Rydberg blockade on a triangulated polyhedron with 12 vertices, at detuning Δ = 1

Among 12 atoms, the blockaded pairs are the path 1–2–…–12, 1–4, 1–5, 1–6, 2–4, 2–6, 3–6, 3–7, 4–7, 4–9, 5–9, 5–11, 5–12, 6–11, 7–9, 7–11, 8–10, 8–11, 9–12, 10–12. No such pair may be doubly excited. In units of half the Rabi frequency, H = −Σ σˣᵢ − Δk on the allowed configurations, where k counts excited atoms and Δ = 1. Bound the lowest energy E₀.

Bounds, including those on Hψ/ψ, ⟨k⟩ and the cliques' levels, are rounded outwards (lower ones down, upper ones up). Widths come from the printed bounds.

Keeping the blockade only inside the cliques {1,4,5}, {2,3,6}, {7,8,11}, {9,10,12} enlarges the space, which can only lower the energy. Each clique is then a superatom whose drive grows as √size, with lowest level −(1 + √(1 + 4×3))/2 > −2.303, so E₀ ≥ −4×2.303 = −9.212.

Off-diagonal elements are ≤ 0, so E₀ ≥ min Hψ/ψ for any ψ > 0 (Barta). The N(k) configurations with k excitations leave at most F(k) atoms free to be excited. Take ψ = 0.77ᵏ. Then Hψ/ψ (last column) is lowest for an excited set that leaves the most free:
k | N | such a set | its free atoms | F | −k/0.77 − k − 0.77F ≥
0 | 1 | {} | {1…12} | 12 | −9.24
1 | 12 | {1} | {3,7…12} | 7 | −7.69
2 | 36 | {1,3} | {8…12} | 5 | −8.45
3 | 26 | {1,3,8} | {12} | 1 | −7.67
4 | 4 | {1,3,8,12} | {} | 0 | −9.2
So this ψ gives E₀ ≥ −9.24. From above, ψ = 0.75ᵏ weights the rows by N×0.5625ᵏ ≈ 1, 6.75, 11.4, 4.63, 0.400. The unrounded weights give ⟨k⟩ ≥ 1.862, so E₀ ≤ −(1 + 2/0.75)⟨k⟩ ≤ −6.82.

Now let ψ be any function of k. Barta gives E₀ ≥ −8.12 if every ratio r(k) = ψ(k+1)/ψ(k) has F(k)r(k) ≤ 8.12 − k − k/r(k−1). Rounding each down:
  r(0) = 8.12/12 → 0.676
  r(1) = (8.12 − 1 − 1/0.676)/7 → 0.805
  r(2) = (8.12 − 2 − 2/0.805)/5 → 0.727
  r(3) = (8.12 − 3 − 3/0.727)/1 → 0.993
and finally 8.12 − 4 − 4/0.993 ≈ 0.092 ≥ 0. This is a tridiagonal eigenproblem with squared off-diagonals (k+1)F(k) = 12, 14, 15, 4. Rayleigh's upper bound replaces F(k) by its mean (k+1)N(k+1)/N(k), giving 12, 2²×36/12 ≈ 12.0, 3²×26/36 ≈ 6.50, 4²×4/26 ≈ 2.46.

Barta's and Rayleigh's bounds, each optimized separately, with parameters counted after symmetry and widths relative to the 3.1411 that driving provably gains below −4:
  ψ(k), from the two tridiagonal eigenvalues (4 parameters): [−8.1110, −6.9417], 37%
  a factor per excited atom (4 parameters): [−9.2112, −6.9929], 71%
  × a function of k (7 parameters): [−8.1037, −7.0442], 34%
  × a factor per free atom (11 parameters): [−7.3335, −7.1204], 6.8%
  × second-neighbour pair factors (18 parameters): [−7.2391, −7.1372], 3.2%
  eigenvector (all 79 configurations): [−7.1412, −7.1411]

Eigenvectors also give E₀ ≥ −6.6198 at Δ = 0.75 and −7.7281 at 1.25. By concavity in Δ, the ground state's ⟨k⟩ lies between 4(7.1411 − 6.6198) = 2.0852 and 4(7.7281 − 7.1411) = 2.348.